Ground-state bootstrap of two planar rotors with gear-like coupling

The angles φⱼ have period 2π, and nⱼ = −i ∂/∂φⱼ has no cut-off. H = n₁² + n₂² + V, with
  V = 4 cos φ₁ + 4 cos φ₂ − 4 cos(2φ₁ + φ₂).
Bound the ground energy E₀ on both sides.

Bounds, including derived ones, are rounded outwards (lower ones down, upper ones up). Gaps and growth factors come from the printed numbers.

The ground state is invariant under (φ₁, φ₂) → (−φ₁, −φ₂). For an angle θ, write i[H, θ] = 2κm with [θ, m] = i, and V′ = i[m, V]. The stationarity of m sin tθ is the recursion 2κt⟨m cos tθ m⟩ = ⟨V′ sin tθ⟩ − ½κt³⟨cos tθ⟩. For instance, at t = 1:
  θ = 2φ₁ + φ₂: κ = 5, m = 0.4n₁ + 0.2n₂, V′ = −1.6 sin φ₁ − 0.8 sin φ₂ + 4 sin(2φ₁ + φ₂)
    ⟨m cos θ m⟩ = 0.2 − 0.04⟨cos 2φ₁⟩ − 0.08⟨cos(φ₁ + φ₂)⟩ − 0.25⟨cos(2φ₁ + φ₂)⟩ + 0.08⟨cos(3φ₁ + φ₂)⟩ + 0.04⟨cos(2φ₁ + 2φ₂)⟩ − 0.2⟨cos(4φ₁ + 2φ₂)⟩
  θ = φ₁: κ = 1, m = n₁, V′ = −4 sin φ₁ + 8 sin(2φ₁ + φ₂)
    ⟨m cos θ m⟩ = −1 − 0.25⟨cos φ₁⟩ + ⟨cos 2φ₁⟩ + 2⟨cos(φ₁ + φ₂)⟩ − 2⟨cos(3φ₁ + φ₂)⟩
  θ = φ₂: κ = 1, m = n₂, V′ = −4 sin φ₂ + 4 sin(2φ₁ + φ₂)
    ⟨m cos θ m⟩ = −1 − 0.25⟨cos φ₂⟩ + ⟨cos 2φ₁⟩ + ⟨cos 2φ₂⟩ − ⟨cos(2φ₁ + 2φ₂)⟩

For a real periodic F, H is the local energy ε = (H exp F)/exp F plus a positive form in the operators ∂ⱼ − ∂ⱼF. Take
  F = −0.6 cos φ₁ − 0.9 cos φ₂ + 0.5 cos(2φ₁ + φ₂)
  ∂₁F = 0.6 sin φ₁ − sin(2φ₁ + φ₂)
  ∂₂F = 0.9 sin φ₂ − 0.5 sin(2φ₁ + φ₂)
  ε = −1.21 + 3.4 cos φ₁ + 3.1 cos φ₂ + 0.63 cos 2φ₁ + 0.6 cos(φ₁ + φ₂) + 0.405 cos 2φ₂ − 1.5 cos(2φ₁ + φ₂) − 0.6 cos(3φ₁ + φ₂) − 0.45 cos(2φ₁ + 2φ₂) + 0.625 cos(4φ₁ + 2φ₂)
A sum of squares proves ε ≥ −6.18, so E₀ ≥ −6.18. With more harmonics,
  F = −1.17 cos φ₁ − 1.25 cos φ₂ − 0.12 cos 2φ₁ − 0.3 cos(φ₁ + φ₂) + 0.43 cos(2φ₁ + φ₂) + 0.01 cos(3φ₁ + φ₂) − 0.02 cos(4φ₁ + 2φ₂)
  ε = −2.05125 + 2.5311 cos φ₁ + 2.6054 cos φ₂ + 0.75395 cos 2φ₁ + 0.4162 cos(φ₁ + φ₂) − 0.072 cos(φ₁ − φ₂) + 0.78125 cos 2φ₂ + 0.2933 cos 3φ₁ − 1.3779 cos(2φ₁ + φ₂) + 0.375 cos(φ₁ + 2φ₂) + 0.0288 cos 4φ₁ − 0.8702 cos(3φ₁ + φ₂) − 0.4667 cos(2φ₁ + 2φ₂) − 0.2915 cos(4φ₁ + φ₂) − 0.4931 cos(3φ₁ + 2φ₂) − 0.0072 cos(5φ₁ + φ₂) + 0.05025 cos(4φ₁ + 2φ₂) + 0.1237 cos(5φ₁ + 2φ₂) + 0.05 cos(4φ₁ + 3φ₂) + 0.0197 cos(6φ₁ + 2φ₂) + 0.036 cos(5φ₁ + 3φ₂) − 0.086 cos(6φ₁ + 3φ₂) − 0.0028 cos(7φ₁ + 3φ₂) + 0.004 cos(8φ₁ + 4φ₂)
Now ε ≥ −5.55, so E₀ ≥ −5.55.

At level L, an operator O combines products of up to L of V's exponentials, and of up to L − 1 with one nⱼ. Every state has ⟨O†O⟩ ≥ 0, and the ground state is stationary and has ⟨O†[H, O]⟩ ≥ 0 too. The least and greatest ⟨H⟩ that they allow bound E₀, by exactly checked semidefinite duals. The gap is from the lower bound to the best trial energy, relative to the zero-point energy, E₀ − min V ≈ 3.74.

L | operators | lower, from ⟨O†O⟩ alone | lower | upper | gap | seconds
1 | 9 | −5.75 | −5.55 | none | 0.093 | 0.08
2 | 35 | −5.235 | −5.2114 | −4.38 | 0.0024 | 0.4
3 | 85 | −5.2077 | −5.20272 | −4.95 | 5.3×10⁻⁵ | 7

Trial states give E₀ ≤ −4.85 (a product state) and E₀ ≤ −5.20252 (all |nⱼ| ≤ 15). With constraints left out at level 2:

restriction | lower | distance from the best trial energy grows by
only multiples of one term's angle | −5.222 | ×2.2
⟨O†[H, O]⟩ ≥ 0 only at level 1, stationarity kept | −5.232 | ×3.3
no product of two exponentials | −5.260 | ×6.5
no new operator uses 2φ₁ + φ₂ | −5.279 | ×8.6
no new operator uses φ₂ | −5.272 | ×7.8

The constraints bound other means too. The last two columns are uncertified.

mean of | certified at level 2, with ⟨H⟩ ≤ the trial energy | an optimum of ⟨O†O⟩ ≥ 0 at level 1 | product state
cos(2φ₁ + φ₂) | [0.332, 0.387] | 0.47 | 0.32
cos φ₁ | [−0.542, −0.516] | −0.53 | −0.51
cos φ₂ | [−0.759, −0.742] | −0.73 | −0.78
n₁² | [0.667, 0.765] | 0.70 | 0.84
n₁n₂ | [0.066, 0.119] | 0.071 | 0 within 10⁻⁴
n₂² | [0.622, 0.662] | 0.49 | 0.74

O = −sin φ₁ − 0.4 sin φ₂ − 0.2 sin(2φ₁ + φ₂) has zero mean, ⟨O[H, O]⟩ ≤ 0.586 and ⟨O²⟩ ≥ 0.9, so E₁ − E₀ ≤ 0.652 (diagonalization gives 0.489). The harmonic approximation min V + ½Σω, with min V ≈ −8.944 and ω ≈ 2.53, 6.33, gives −4.514, which is provably too high.